Beyond T2 with three-electron density matrices: carbon trioxide (CO₃), (8e, 8o)

The model geometry is planar C2v, with these bond lengths in Å: C–O1 1.16; C–O2, C–O3 1.31; O2–O3 1.47. H is the Coulomb Hamiltonian of 8 electrons in the 8 natural orbitals of a ¹A₁ CASSCF/cc-pVDZ solution, with 11 inner orbitals (6 a₁, 1 a₂, 1 b₁, 3 b₂) kept full. This finite model is defined by its integrals in double precision, and its lower bounds say nothing about the continuum.

Orbitals (C2v labels; main atomic weights):
1 (a₁): σ(C–O); O2/O3 2p 59%, C 2s 27%
2 (a₁): σ(C–O1); O1 2p 57%, C 2p 26%
3 (b₂): σ(C–O2, C–O3); O2/O3 2p 67%, C 2p 28%
4 (b₁): π(C–O1); O1 2p 70%, C 2p 28%
5 (b₁): π*(C–O1); C 2p 57%, O1 2p 28%
6 (a₁): σ*(C–O); C 2s 58%, O2/O3 2p 14%
7 (b₂): σ*(C–O2, C–O3); C 2p 52%, O2/O3 2p 24%, non-valence 10%
8 (a₁): σ*(C–O); C 2p 44%, O2/O3 2p 11%, O1 2p 11%, non-valence 18%

The determinant Φ with occupations |22220000⟩ lies at −262.3349 hartree. E is H's lowest singlet eigenvalue, in millihartree (mEh) from there, and −E will be called the correlation energy. How much of the gap that the two-electron conditions leave do the four three-electron conditions close, and which of them matter?

Energy bounds are rounded outwards (lower ones down, upper ones up). The gaps and percentages that follow come from the printed numbers, except the last sentence's shares, which are rounded to add up to 100%.

⟨H⟩ is linear in the one- and two-electron density matrices (the moments), so its minimum under conditions that every state obeys is a lower bound, here certified in interval arithmetic. The minimizing moments are called the optimum. With annihilators a, occupations n = a†a and their total N, ⟨B†B⟩ ≥ 0 for any linear combination B of monomials aa (D), a†a† (Q) or a†a (G). For aaa (T1) or a†aa (T2), the three-electron terms cancel in ⟨B†B + BB†⟩ ≥ 0. The moments are spin-invariant, and obey the sum rules ⟨X(N − 8)⟩ = ⟨XS_z⟩ = 0 for X = 1 or a†a.

Full CI (492 ¹A₁ functions) gives a state Ψ with the leading weights |22220000⟩ 0.951, |22202000⟩ 0.015, |21211100⟩ 0.0059, |12120110⟩ 0.0054, |22020020⟩ 0.0037, |21211001⟩ 0.0034. Ψ proves E ≤ −108.4975 and is numerically exact, so a lower bound's gap to that is its own slack. With two-electron moments alone:
conditions | E ≥ | gap | gap over −E | seconds
DQG | −117.90 | 9.4025 | 8.7% | 0.3
DQG+T1 | −110.83 | 2.3325 | 2.1% | 0.7
DQG+T1+T2 | −108.717 | 0.2195 | 0.20% | 3.7

T1 and T2 each ask only that a sum of two squares be positive. With three-electron moments as further unknowns, each square can be held positive alone: ⟨B†B⟩ ≥ 0 for B of type aaa (D3) and a†a†a† (Q3), which add up to T1, and a†aa (E3) and a†a†a (F3), which add up to T2. The sum rules, now also with X = a†a†aa, tie the 56 electron triples to the 28 pairs. The unknowns grow from 352 to 4,488, and the new conditions are matrices of these sizes, by spatial symmetry.
operators | a₁ | a₂ | b₁ | b₂
D3, Q3, spin 1/2 | 52 | 32 | 42 | 42
D3, Q3, spin 3/2 | 12 | 16 | 14 | 14
E3, F3, spin 1/2 | 160 | 96 | 128 | 128
E3, F3, spin 3/2 | 64 | 48 | 56 | 56

Each line below adds some of them to DQG+T1+T2. An eigenvalue is the least value of a condition's mean square over B with coefficients of norm 1, and the last column has those below −10⁻⁵ of the conditions left out, at the optimum found. That optimum is uncertified. Its three-electron moments do not enter ⟨H⟩ and need not be unique, so one violated inequality can sometimes be mended at no cost, even where the whole condition cannot.
added | E ≥ | gap over −E | share of the DQG+T1+T2 gap closed | seconds | eigenvalues
D3 and Q3 | −108.717 | 0.20% | 0% | 94 | E3 −0.0017, F3 −0.0016
E3 | −108.5484 | 0.047% | 77% | 95 | Q3 −0.00078, F3 −0.0012
F3 | −108.5620 | 0.059% | 71% | 83 | D3 −0.00060, E3 −0.00085
E3 and F3 | −108.5097 | 0.011% | 94% | 89 | –
all four | −108.5091 | 0.011% | 95% | 90 | –

With D3 and Q3, the optimum violates E3, for example on orbitals 4 [π(C–O1)], 5 [π*(C–O1)] and 7 [σ*(C–O2, C–O3)]. Take B₁ = a†₅↓a₇↑a₄↓ and B₂ = a†₄↑a₇↑a₅↑.
rounded mean of | Ψ | optimum
B₁†B₁ = n₄↓(1−n₅↓)n₇↑ = n₄↓n₇↑ − n₄↓n₅↓n₇↑ | 0.00888 | 0.00891
B₂†B₂ = (1−n₄↑)n₅↑n₇↑ | 0.00020 | 0.00014
B₁†B₂ = n₇↑a†₄↑a†₄↓a₅↓a₅↑ | −0.00114 | −0.00129
In the last column the cross term's size exceeds the Cauchy–Schwarz limit √(0.00891×0.00014) = 0.00112. For B = B₁ + 6B₂, ⟨B†B⟩ = 0.00891 + 36×0.00014 − 12×0.00129 = −0.00153, against 0.00240 in Ψ. T2 lets this pass, because the optimum's ⟨BB†⟩ is about 33, which makes up for it. Imposing this 2×2 block alone gains next to nothing.

With E3, the optimum violates F3, for example on orbitals 1 [σ(C–O)], 2 [σ(C–O1)], 3 [σ(C–O2, C–O3)], 4 [π(C–O1)] and 5 [π*(C–O1)]. Take B₁ = a†₅↑a†₅↓a₃↓, B₂ = a†₄↑a†₄↓a₃↓ and B₃ = a†₁↑a†₃↑a₂↑.
rounded mean of | Ψ | optimum
B₁†B₁ = n₃↓(1−n₅↑)(1−n₅↓) = n₃↓ − n₃↓n₅↑ − n₃↓n₅↓ + n₃↓n₅↑n₅↓ | 0.96197 | 0.96192
B₂†B₂ = n₃↓(1−n₄↑)(1−n₄↓) | 0.01622 | 0.01621
B₃†B₃ = (1−n₁↑)n₂↑(1−n₃↑) | 0.00018 | 0.00018
B₁†B₂ = n₃↓a†₄↑a†₄↓a₅↓a₅↑ | −0.12319 | −0.12323
B₁†B₃ = a†₃↓a₅↓a₅↑a†₁↑a†₃↑a₂↑ = a†₁↑a†₃↑a†₃↓a₅↓a₅↑a₂↑ | 0.00000 | −0.00005
B₂†B₃ = a†₃↓a₄↓a₄↑a†₁↑a†₃↑a₂↑ = a†₁↑a†₃↑a†₃↓a₄↓a₄↑a₂↑ | 0.00000 | 0.00070
For B = B₁ + 7B₂ − 8B₃, the last column gives ⟨B†B⟩ = 0.96192 + 49×0.01621 + 64×0.00018 − 14×0.12323 + 16×0.00005 − 112×0.00070 = −0.03509, against 0.04361 in Ψ. T2 lets this pass, because the optimum's ⟨BB†⟩ is about 1.2, which makes up for it. Imposing this 3×3 block alone gains next to nothing.

With F3, the optimum violates E3, for example on orbitals 2 [σ(C–O1)], 4 [π(C–O1)], 5 [π*(C–O1)], 7 [σ*(C–O2, C–O3)] and 8 [σ*(C–O)]. Take B₁ = a†₇↓a₄↑a₂↑, B₂ = a†₇↓a₈↑a₅↑ and B₃ = a†₅↓a₈↑a₇↑.
rounded mean of | Ψ | optimum
B₁†B₁ = n₂↑n₄↑(1−n₇↓) = n₂↑n₄↑ − n₂↑n₄↑n₇↓ | 0.96183 | 0.96178
B₂†B₂ = n₅↑(1−n₇↓)n₈↑ | 0.00069 | 0.00069
B₃†B₃ = (1−n₅↓)n₇↑n₈↑ | 0.00010 | 0.00012
B₁†B₂ = (1−n₇↓)a†₂↑a†₄↑a₈↑a₅↑ | 0.02324 | 0.02329
B₁†B₃ = a†₂↑a†₄↑a₇↓a†₅↓a₈↑a₇↑ = a†₂↑a†₄↑a†₅↓a₈↑a₇↓a₇↑ | 0.00000 | −0.00004
B₂†B₃ = −n₈↑a†₅↑a†₅↓a₇↓a₇↑ | 0.00000 | 0.00038
For B = B₁ − 26B₂ + 26B₃, the last column gives ⟨B†B⟩ = 0.96178 + 676×0.00069 + 676×0.00012 − 52×0.02329 − 52×0.00004 − 1352×0.00038 = −0.21758, against 0.28739 in Ψ. T2 lets this pass, because the optimum's ⟨BB†⟩ is about 20, which makes up for it. Imposing this 3×3 block alone gains next to nothing.

The optima can be compared with Ψ. In this selection, n with no arrow counts both spins, and S is an orbital's spin.
rounded mean of | Ψ | all four | DQG+T1+T2 | DQG
n₁ | 1.985 | 1.985 | 1.984 | 1.981
n₂ | 1.981 | 1.981 | 1.981 | 1.980
n₃ | 1.978 | 1.978 | 1.978 | 1.976
n₄ | 1.956 | 1.956 | 1.956 | 1.952
n₅ | 0.044 | 0.044 | 0.044 | 0.049
n₆ | 0.025 | 0.025 | 0.025 | 0.027
n₇ | 0.018 | 0.018 | 0.018 | 0.021
n₈ | 0.013 | 0.013 | 0.013 | 0.015
a†₅↑a†₅↓a₄↓a₄↑ | −0.125 | −0.125 | −0.124 | −0.128
a†₇↑a†₇↓a₃↓a₃↑ | −0.062 | −0.062 | −0.062 | −0.069
a†₆↑a†₆↓a₂↓a₂↑ | −0.037 | −0.037 | −0.037 | −0.039
S₄·S₅ | −0.007 | −0.007 | −0.006 | −0.006
S₁·S₃ | −0.005 | −0.005 | −0.005 | −0.004

So −108.5091 ≤ E ≤ −108.4975. The three-electron conditions divide the gap by about 0.2195/0.0116 = 19, for 24 times the run time. What is left is the sum of the certificate's squares in Ψ. In the one found, before rounding, E3 holds 48%, F3 holds 46%, Q3 holds 4% and the others 2%.